Is the CCSD density matrix that of any state? H₃SiNO with Si–H2 at 3 Å, (8e, 6o)

The model geometry is Cs, with these bond lengths in Å: N–O 1.20; Si–N 1.88; Si–H1, Si–H3 1.49; Si–H2 1.49. Angles: O–N–Si 117°, H2–Si–N 113°, H1–Si–N 104°. Dihedrals: H1–Si–N–O 122°, H2–Si–N–O 0°. From there Si–H2 is set to 3 Å, the pieces moving rigidly. H is the Coulomb Hamiltonian of 8 electrons in the 6 natural orbitals of a ¹A′ CASSCF/cc-pVDZ solution, with 12 inner orbitals (10 a′, 2 a″) kept full. This finite model is defined by its integrals in double precision, and its lower bounds say nothing about the continuum.

Orbitals (Cs labels; main atomic weights):
1 (a′): mixed; O 2s 41%, O 2p 26%, N 2p 15%
2 (a′): π*(N–O); N 2p 38%, N 2s 29%, O 2p 25%
3 (a″): π(N–O); O 2p 56%, N 2p 43%
4 (a′): σ(Si–H2); H2 1s 53%, Si 3p 34%
5 (a′): σ*(Si–H2); H2 1s 47%, Si 3p 35%
6 (a″): π*(N–O); N 2p 55%, O 2p 43%

The determinant Φ with occupations |222200⟩ lies at −419.7018 hartree. E is H's lowest singlet eigenvalue, in millihartree (mEh) from there, and −E will be called the correlation energy. Which positivity conditions do the CCSD moments break, and does that take the CCSD energy below E?

Energy bounds are rounded outwards (lower ones down, upper ones up), and the Hartree–Fock, MP2, CCSD and CCSD(T) energies towards E. The bounds' gaps, and the percentages that follow, come from the printed numbers.

⟨H⟩ is linear in the one- and two-electron density matrices (the moments), so its minimum under conditions that every state obeys is a lower bound, here certified in interval arithmetic. The minimizing moments are called the optimum. With annihilators a, occupations n = a†a and their total N, ⟨B†B⟩ ≥ 0 for any linear combination B of monomials aa (D), a†a† (Q) or a†a (G). For aaa (T1) or a†aa (T2), the three-electron terms cancel in ⟨B†B + BB†⟩ ≥ 0. The moments are spin-invariant, and obey the sum rules ⟨X(N − 8)⟩ = ⟨XS_z⟩ = 0 for X = 1 or a†a.

Full CI (57 ¹A′ functions) gives a state Ψ with the leading weights |222200⟩ 0.742, |222020⟩ 0.198, |220202⟩ 0.044, |220022⟩ 0.012, |202202⟩ 0.0027, |022202⟩ 0.0011. Ψ proves E ≤ −133.973 and is numerically exact, so a lower bound's gap to that is its own slack. MP2, CCSD (iterated from the CISD amplitudes) and CCSD(T) are floating-point values for the same H, on the restricted Hartree–Fock solution that Φ relaxes to. Its HOMO–LUMO gap is 0.32 hartree. In mEh from Φ, it lies at −0.553, MP2 at −68.340, CCSD at −133.930 and CCSD(T) at −134.023.

The CCSD moments are symmetrized matrix elements between its left (Λ) and right states. They obey the sum rules and give its energy, but since the two states differ, squares need not be positive. Like the optima, they are uncertified. In this selection, n with no arrow counts both spins.
rounded mean of | Ψ | CCSD | DQG+T1+T2 | DQG
n₁ | 1.997 | 1.997 | 1.997 | 1.995
n₂ | 1.993 | 1.993 | 1.993 | 1.987
n₃ | 1.889 | 1.889 | 1.889 | 1.888
n₄ | 1.579 | 1.579 | 1.579 | 1.580
n₅ | 0.421 | 0.421 | 0.421 | 0.422
n₆ | 0.121 | 0.121 | 0.121 | 0.127
a†₅↑a†₅↓a₄↓a₄↑ | −0.407 | −0.408 | −0.407 | −0.405
a†₆↑a†₆↓a₃↓a₃↑ | −0.228 | −0.228 | −0.228 | −0.228
a†₆↑a†₆↓a₂↓a₂↑ | −0.057 | −0.056 | −0.057 | −0.068

An eigenvalue is the least value of a condition's mean square over B with coefficients of norm 1. For the CCSD moments:
condition | eigenvalue | its operator B
D | −0.00003 | 1.00 a₆↑a₅↑ + …
Q | −0.00023 | 0.68 a†₃↑a†₃↓ + 0.45 a†₂↑a†₄↓ − 0.45 a†₂↓a†₄↑ + 0.17 a†₆↑a†₆↓ − 0.17 a†₁↑a†₄↓ + …
G | −0.00070 | 0.49 a†₃↑a₆↑ + 0.49 a†₃↓a₆↓ + 0.39 a†₄↑a₅↑ + 0.39 a†₄↓a₅↓ + 0.20 a†₅↑a₄↑ + …
T1 | −0.00014 | 0.72 a₆↓a₅↑a₃↑ − 0.41 a₆↑a₅↑a₃↓ + 0.40 a₆↓a₆↑a₂↑ − 0.30 a₆↑a₅↓a₃↑ − 0.15 a₆↓a₆↑a₁↑ + …
T2 | −0.0054 | 0.56 a†₄↓a₅↓a₅↑ − 0.48 n₅↑a₄↑ − 0.48 n₅↓a₄↑ + 0.42 n₄↓a₄↑ − 0.14 n₆↓a₄↑ + …

CCSD violates D, for example on orbitals 5 [σ*(Si–H2)] and 6 [π*(N–O)]. For B = a₆↑a₅↑, B†B = n₅↑n₆↑ has the mean 0.012672 in Ψ, but −0.000010 in CCSD.

CCSD violates Q, for example on orbitals 2 [π*(N–O)], 3 [π(N–O)], 4 [σ(Si–H2)] and 6 [π*(N–O)]. Take B₁ = a†₆↑a†₆↓, B₂ = a†₃↑a†₃↓ and B₃ = a†₂↑a†₄↓.
rounded mean of | Ψ | CCSD
B₁†B₁ = (1−n₆↑)(1−n₆↓) = 1 − n₆↑ − n₆↓ + n₆↑n₆↓ | 0.93943 | 0.93951
B₂†B₂ = (1−n₃↑)(1−n₃↓) = 1 − n₃↑ − n₃↓ + n₃↑n₃↓ | 0.05526 | 0.05546
B₃†B₃ = (1−n₂↑)(1−n₄↓) = 1 − n₂↑ − n₄↓ + n₂↑n₄↓ | 0.00080 | 0.00003
B₁†B₂ = a₆↓a₆↑a†₃↑a†₃↓ = a†₃↑a†₃↓a₆↓a₆↑ | −0.22779 | −0.22828
B₁†B₃ = a₆↓a₆↑a†₂↑a†₄↓ = a†₂↑a†₄↓a₆↓a₆↑ | 0.00509 | 0.00450
B₂†B₃ = a₃↓a₃↑a†₂↑a†₄↓ = a†₂↑a†₄↓a₃↓a₃↑ | −0.00121 | −0.00124
For B = 3B₁ + 13B₂ + 13B₃, the last column gives ⟨B†B⟩ = 9×0.93951 + 169×0.05546 + 169×0.00003 − 78×0.22828 + 78×0.00450 − 338×0.00124 = −0.04056, against 0.14943 in Ψ.

CCSD violates G, for example on orbitals 2 [π*(N–O)], 3 [π(N–O)], 5 [σ*(Si–H2)] and 6 [π*(N–O)]. Take B₁ = a†₆↓a₃↓, B₂ = a†₃↑a₆↑ and B₃ = a†₂↑a₅↑.
rounded mean of | Ψ | CCSD
B₁†B₁ = n₃↓(1−n₆↓) = n₃↓ − n₃↓n₆↓ | 0.93959 | 0.93961
B₂†B₂ = (1−n₃↑)n₆↑ = n₆↑ − n₃↑n₆↑ | 0.05542 | 0.05555
B₃†B₃ = (1−n₂↑)n₅↑ = n₅↑ − n₂↑n₅↑ | 0.00087 | 0.00009
B₁†B₂ = a†₃↓a₆↓a†₃↑a₆↑ = a†₃↑a†₃↓a₆↓a₆↑ | −0.22779 | −0.22828
B₁†B₃ = a†₃↓a₆↓a†₂↑a₅↑ = a†₂↑a†₃↓a₆↓a₅↑ | −0.00567 | −0.00494
B₂†B₃ = a†₆↑a₃↑a†₂↑a₅↑ = −a†₂↑a†₆↑a₅↑a₃↑ | 0.00142 | 0.00142
For B = 3B₁ + 13B₂ − 14B₃, the last column gives ⟨B†B⟩ = 9×0.93961 + 169×0.05555 + 196×0.00009 − 78×0.22828 + 84×0.00494 − 364×0.00142 = −0.04568, against 0.18459 in Ψ.

CCSD violates T1, for example on orbitals 1 [mixed], 5 [σ*(Si–H2)] and 6 [π*(N–O)]. For B = a₆↑a₅↑a₁↑ (braces are anticommutators), {B†, B} = n₁↑n₅↑n₆↑ + (1−n₁↑)(1−n₅↑)(1−n₆↑) = 1 − n₁↑ − n₅↑ − n₆↑ + n₁↑n₅↑ + n₁↑n₆↑ + n₅↑n₆↑ has the mean 0.012356 in Ψ, but −0.000015 in CCSD.

CCSD violates T2, for example on orbitals 3 [π(N–O)], 4 [σ(Si–H2)] and 5 [σ*(Si–H2)]. Take B₁ = a†₅↓a₄↓a₄↑, B₂ = n₃↓a₅↑ and B₃ = n₅↓a₅↑, with {B₁†, B₂} = 0.
rounded mean of | Ψ | CCSD
{B₁†, B₁} = n₄↑n₄↓(1−n₅↓) + (1−n₄↑)(1−n₄↓)n₅↓ = n₅↓ + n₄↑n₄↓ − n₄↑n₅↓ − n₄↓n₅↓ | 0.9996 | 0.9997
{B₂†, B₂} = n₃↓n₅↑ + n₃↓(1−n₅↑) | 0.9446 | 0.9444
{B₃†, B₃} = n₅↑n₅↓ + (1−n₅↑)n₅↓ | 0.2107 | 0.2106
{B₁†, B₃} = a†₄↑a†₄↓a₅↓a†₅↓a₅↓a₅↑ = a†₄↑a†₄↓a₅↓a₅↑ | −0.4074 | −0.4075
{B₂†, B₃} = n₃↓n₅↑n₅↓ + n₃↓(1−n₅↑)n₅↓ = n₃↓n₅↓ | 0.1990 | 0.2106
For B = 2B₁ − B₂ + 5B₃, the last column gives ⟨B†B + BB†⟩ = 4×0.9997 + 0.9444 + 25×0.2106 − 20×0.4075 − 10×0.2106 = −0.0478, against 0.0725 in Ψ.

The lower bounds L are:
conditions | L | gap over −E | seconds
DQ | −386.163 | 188% | 0.06
DQG | −134.954 | 0.73% | 0.1
DQG+T1 | −134.306 | 0.25% | 0.2
DQG+T1+T2 | −133.986 | 0.0097% | 0.8
Each comes with an identity ⟨H⟩ − L = a sum of squares, which holds for any moments that obey the sum rules. Split by condition, the certificates found give, in mEh:
certificate | moments | D | Q | G | T1 | T2 | rounding | ⟨H⟩ − L
DQ | Ψ | 50.644 | 201.545 | – | – | – | 0.001 | 252.190
DQ | CCSD | 50.753 | 201.480 | – | – | – | 0.000 | 252.233
DQG | Ψ | 0.141 | 0.319 | 0.521 | – | – | 0.000 | 0.981
DQG | CCSD | 0.134 | 0.328 | 0.563 | – | – | −0.001 | 1.024
DQG+T1 | Ψ | 0.000 | 0.078 | 0.113 | 0.140 | – | 0.002 | 0.333
DQG+T1 | CCSD | 0.000 | 0.092 | 0.181 | 0.102 | – | 0.001 | 0.376
DQG+T1+T2 | Ψ | 0.000 | 0.000 | 0.000 | 0.000 | 0.011 | 0.002 | 0.013
DQG+T1+T2 | CCSD | 0.000 | 0.010 | −0.002 | 0.002 | 0.047 | −0.001 | 0.056

CCSD is at least 0.043 mEh above E (about 0.032% of −E), although no state has its moments. Only DQG+T1+T2 shows that CCSD(T) is below E, and puts it at least 0.037 mEh below (about 0.028% of −E). MP2 is at least 65.633 mEh above E (about 49% of −E).